Single positivity conditions for spinless fermions on a graph of six sites and ten bonds

The c are fermion operators, and n = c†c. There are N particles. Enclose the lowest eigenvalue E₀ of
  H = 4n₁n₂ + 2n₂n₃ + 2n₂n₄ + 4n₂n₅ + 4n₂n₆ + 2n₃n₅ + 2n₃n₆ + 2n₄n₅ + 2n₄n₆ + 2n₅n₆ − (c†₁c₂ − c†₂c₃ − c†₂c₄ + c†₂c₅ + c†₂c₆ + c†₃c₅ + c†₃c₆ + c†₄c₅ + c†₄c₆ + c†₅c₆ + h.c.); N = 3

Bounds are rounded outwards (lower ones down, upper ones up). Percentages come from the rounded numbers as printed.

H is unchanged by complex conjugation and the site permutations (3 4) and (5 6). Average the ground state over the group that these generate, and write ≃ between operators that then have equal means. Then H ≃ −2c†₁c₂ + 4c†₂c₃ − 4c†₂c₅ − 8c†₃c₅ − 2c†₅c₆ + 4n₁n₂ + 4n₂n₃ + 8n₂n₅ + 8n₃n₅ + 2n₅n₆. The aim is to write this as a constant plus positive multiples of operators P with ⟨P⟩ ≥ 0. Below, |A|² is A†A. The standard conditions D, Q and G are A†A for A made of cc, c†c† and c†c, while T1 and T2 are A†A + AA† for ccc and c†cc.

With inequalities on single sites and bonds, the operators are
  P₁ = n₁n₂ (D)
  P₂ = (1 − n₁)(1 − n₂) = 1 − n₁ − n₂ + n₁n₂ (Q)
  P₃ = |n₁(1 − n₂) − c†₁c₂|² = n₁ + n₂ − 2n₁n₂ − (c†₁c₂ + h.c.) ≃ n₁ + n₂ − 2c†₁c₂ − 2n₁n₂
  P₄ = n₂n₃ (D)
  P₅ = (1 − n₂)(1 − n₃) = 1 − n₂ − n₃ + n₂n₃ (Q)
  P₆ = |n₂(1 − n₃) + c†₂c₃|² = n₂ + n₃ − 2n₂n₃ + (c†₂c₃ + h.c.) ≃ n₂ + n₃ + 2c†₂c₃ − 2n₂n₃
  P₇ = n₂n₅ (D)
  P₈ = |n₂(1 − n₅) − c†₂c₅|² = n₂ + n₅ − 2n₂n₅ − (c†₂c₅ + h.c.) ≃ n₂ + n₅ − 2c†₂c₅ − 2n₂n₅
  P₉ = n₃n₅ (D)
  P₁₀ = (1 − n₃)(1 − n₅) = 1 − n₃ − n₅ + n₃n₅ (Q)
  P₁₁ = |n₃(1 − n₅) − c†₃c₅|² = n₃ + n₅ − 2n₃n₅ − (c†₃c₅ + h.c.) ≃ n₃ + n₅ − 2c†₃c₅ − 2n₃n₅
  P₁₂ = n₅n₆ (D)
  P₁₃ = (1 − n₅)(1 − n₆) = 1 − n₅ − n₆ + n₅n₆ ≃ 1 − 2n₅ + n₅n₆ (Q)
  P₁₄ = |n₅(1 − n₆) − c†₅c₆|² = n₅ + n₆ − 2n₅n₆ − (c†₅c₆ + h.c.) ≃ 2n₅ − 2c†₅c₆ − 2n₅n₆
Then H ≃ 5P₁ + P₂ + P₃ + 4P₄ + 4P₅ + 2P₆ + 12P₇ + 2P₈ + 14P₉ + 2P₁₀ + 4P₁₁ + P₁₂ + 3P₁₃ + P₁₄ − 10, so E₀ ≥ −10.

Allowing triangles and tetrahedra too, the new operators are
  P₁₅ = Σn − 3 ≃ −3 + n₁ + n₂ + 2n₃ + 2n₅ (mean 0)
  P₁₆ = |n₁(1 − n₂) − 2c†₁c₂|² = n₁ + 4n₂ − 5n₁n₂ − (2c†₁c₂ + h.c.) ≃ n₁ + 4n₂ − 4c†₁c₂ − 5n₁n₂
  P₁₇ = |n₁(1 − n₂) − 3c†₁c₂|² = n₁ + 9n₂ − 10n₁n₂ − (3c†₁c₂ + h.c.) ≃ n₁ + 9n₂ − 6c†₁c₂ − 10n₁n₂
  P₁₈ = |c†₂ − 2c†₃ − c†₅ − c†₆|² = 7 − n₂ − 4n₃ − n₅ − n₆ + (2c†₂c₃ + c†₂c₅ + c†₂c₆ − 2c†₃c₅ − 2c†₃c₆ − c†₅c₆ + h.c.) ≃ 7 − n₂ − 4n₃ − 2n₅ + 4c†₂c₃ + 4c†₂c₅ − 8c†₃c₅ − 2c†₅c₆
  P₁₉ = |2c₂ + c₃ − c₅ − c₆|² = 4n₂ + n₃ + n₅ + n₆ + (2c†₂c₃ − 2c†₂c₅ − 2c†₂c₆ − c†₃c₅ − c†₃c₆ + c†₅c₆ + h.c.) ≃ 4n₂ + n₃ + 2n₅ + 4c†₂c₃ − 8c†₂c₅ − 4c†₃c₅ + 2c†₅c₆
  P₂₀ = (n₂ + n₃ + n₅ + n₆ − 1)(n₂ + n₃ + n₅ + n₆ − 2) = 2 − 2n₂ − 2n₃ − 2n₅ − 2n₆ + 2n₂n₃ + 2n₂n₅ + 2n₂n₆ + 2n₃n₅ + 2n₃n₆ + 2n₅n₆ ≃ 2 − 2n₂ − 2n₃ − 4n₅ + 2n₂n₃ + 4n₂n₅ + 4n₃n₅ + 2n₅n₆ (consecutive integers)
  P₂₁ = |2c†₃ + c†₅ + c†₆|² = 6 − 4n₃ − n₅ − n₆ − (2c†₃c₅ + 2c†₃c₆ + c†₅c₆ + h.c.) ≃ 6 − 4n₃ − 2n₅ − 8c†₃c₅ − 2c†₅c₆
Then 21H ≃ 66P₁ + 73P₂ + 21P₁₄ + 63P₁₅ + 9P₁₆ + P₁₇ + 7P₁₈ + 14P₁₉ + 42P₂₀ + 7P₂₁ − 59, so E₀ ≥ −59/21 ≥ −2.8096.

For an upper bound, take the product (unnormalized; a ket lists its sites' occupations, and its own creation operators stand in the order of those sites):
  5|10⟩ + |01⟩ on sites 1 and 2, with ⟨c†₁c₂⟩ = 5/26, ⟨n₁n₂⟩ = 0, ⟨n₂⟩ = 1/26
  5|1100⟩ + 2|1010⟩ + 2|1001⟩ − 2|0110⟩ − 2|0101⟩ on sites 3, 4, 5 and 6, with ⟨c†₃c₅⟩ = ⟨c†₃c₆⟩ = ⟨c†₄c₅⟩ = ⟨c†₄c₆⟩ = 10/41, ⟨c†₅c₆⟩ = ⟨n₅⟩ = ⟨n₆⟩ = 8/41, ⟨n₃⟩ = ⟨n₄⟩ = 33/41, ⟨n₃n₅⟩ = ⟨n₃n₆⟩ = ⟨n₄n₅⟩ = ⟨n₄n₆⟩ = 4/41, ⟨n₅n₆⟩ = 0
The blocks are created one after another. Between two of them, hopping has mean 0, and densities are independent. This gives −2·(5/26) − 8·(10/41) − 2·(8/41) = −1453/533 from the hopping and 4·(1/26)·(33/41) + 8·(1/26)·(8/41) + 8·(4/41) = 514/533 from the interaction. So ⟨H⟩ = −939/533 ≤ −1.7617.

Hence −2.8096 ≤ E₀ ≤ −1.7617, a gap of 38% of the energy that the trial state gains by hopping (2.726). Numerically (uncertified) E₀ ≈ −1.8142, so the lower bound has 95% of the slack.